Free energy of the four-state Potts antiferromagnet on the honeycomb lattice with third neighbours

The infinite honeycomb lattice with third neighbours has sites A and B in each cell (x,y). The bonds are A–B, A–B(−1,0), A–B(0,−1), A–B(−1,−1), A–B(−1,1), A–B(1,−1) and their translates, where a bare letter means cell 0. Each site has one of the colours a, b, c, d, and δᵢⱼ is 1 for equal colours and 0 otherwise. The Boltzmann weight has a factor (1/6)^δᵢⱼ for each bond. Z sums these weights on a box of N sites with free boundaries. Bound p = lim (ln Z)/N, which is −βf per site.

Bounds are rounded outwards (lower ones down, upper ones up). Gaps and percentages come from the printed numbers.

Give the states a, b, c, d independent probabilities (1/302, 1/302, 75/151, 75/151) on A; (75/151, 75/151, 1/302, 1/302) on B. By Gibbs–Bogoliubov, p is at least any state's entropy plus its mean log weight, here 0.73297 + 0.01974 ln(1/6), so p ≥ 0.6976.

Order the sites by y, then x, then letter, and write the weight as a product of one factor W per site, which depends on that site and on a few earlier ones, its shield. Summing over the last site turns its W into a number R(shield), and so on backwards, so each site multiplies Z by between min R and max R. Moving a positive factor from some sites in one W to their translates in another leaves p unchanged, and can make R more even. Each site is numbered 0, and its shield 1, 2, … is the first k of its list, but always includes those before the semicolon, with which it interacts.
A: B(−1,0), B(1,−1), B(0,−1), B(−1,−1); A(1,−1), B(−2,0), B(2,−1)
B: A, A(1,−1); B(−1,0), B(2,−1), B(1,−1), B(0,−1), B(−2,0)
Shield states are listed up to permuting the colours.

With nothing moved, only the sites that interact with site 0 matter.
A: W = (1/6)^(δ₀₁ + δ₀₂ + δ₀₃ + δ₀₄), so R(aaaa) = 0.001 + 3 = 3.001, R(aaab) = R(aaba) = R(abaa) = R(abbb) = 0.0046 + 0.1667 + 2 ≈ 2.171, R(aabb) = R(abab) = R(abba) = 2×0.028 + 2 = 2.056, R(abcd) = 4×0.16667 ≈ 0.6667, and otherwise R = 1.361.
B: W = (1/6)^(δ₀₁ + δ₀₂), so R(aa) = 1/36 + 3 = 109/36, R(ab) = 2×1/6 + 2 = 7/3.
Hence, rounding outwards, 0.6666 × 7/3 ≤ e^(2p) ≤ 3.001 × 109/36, and 0.220 ≤ p ≤ 1.104.

At k = 3, move factors from 2,3 of A to 0,3 of B.
A: W = (1/6)^(δ₀₁ + δ₀₂ + δ₀₃ + δ₀₄) · (2/3)^δ₂₃, so R(aaaa) = 2.001, R(aaab) = R(abbb) = 1.448, R(aaba) = R(abaa) = 0.0046 + 0.1667 + 2 ≈ 2.171, R(aabb) = R(abab) = 2.056, R(abba) = 1.370, R(abbc) = 0.9074, R(abcd) = 4×0.16667 ≈ 0.6667, and otherwise R = 1.361.
B: W = (1/6)^(δ₀₁ + δ₀₂) · (3/2)^δ₀₃, so R(aaa) = 1/24 + 3 = 73/24, R(aab) = 1/36 + 3/2 + 2 = 127/36, R(aba) = R(abb) = 1/4 + 1/6 + 2 = 29/12, R(abc) = 2×1/6 + 3/2 + 1 = 17/6.
Hence, rounding outwards, 0.6666 × 29/12 ≤ e^(2p) ≤ 2.172 × 127/36, and 0.238 ≤ p ≤ 1.019.

Next, arbitrary moved factors are optimized for each side separately, the lower one by a local search, which tries breaking the symmetry only up to k = 6. The upper bound is then the Markov entropy decomposition, which replaces the entropy per site by that of a site given its shield. Gaps are relative to Δ = p − 0.0425, the gain over uniformly random states, which is 0.719 at the midpoint of the best bounds.
k | shield states | p ≥ | p ≤ | gap/Δ | time
2 | 17 | 0.699 | 1.104 | 56% | 0.2 s
3 | 20 | 0.699 | 1.001 | 42% | 0.2 s
4 | 30 | 0.699 | 0.985 | 40% | 0.3 s
5 | 102 | 0.699 | 0.871 | 24% | 0.6 s
6 | 374 | 0.699 | 0.854 | 22% | 2 s
7 | 1,430 | 0.699 | 0.824 | 17% | 2 s

Adding A(1,−1) for A and B(1,−1) for B at k = 5 divides the gap by 1.7, while adding B(2,−1) for B at k = 4 removes 5.3% of it. The local search found no better lower bound with the larger shields, to the digits shown. The table's best lower bound uses factors that break the symmetry as the product state does. The symmetric ones found give only 0.556. The Bethe approximation, 0.7460, is not excluded by the bounds. At k = 6, the upper bound is 1.104 with nothing moved, no better with one-site factors, 0.880 with pairs, 0.862 with triples and 0.854 with four-site factors, as with all factors.

The local distribution that attains the k = 7 upper bound has, uncertified, ⟨δᵢⱼ⟩ = 0.019, against 0.007 in the product state. With the weight (1/6)^(δᵢⱼ) changed to w^(δᵢⱼ), the bounds on p are these.
w | product state ≥ | k = 6 ≥ | k = 6 ≤
1/20 | 0.693 | 0.693 | 0.818
1/10 | 0.693 | 0.694 | 0.832
1/8 | 0.695 | 0.695 | 0.840
1/6 | 0.697 | 0.699 | 0.854
1/5 | 0.701 | 0.704 | 0.867
1/4 | 0.709 | 0.717 | 0.887
2/5 | 0.770 | 0.866 | 0.963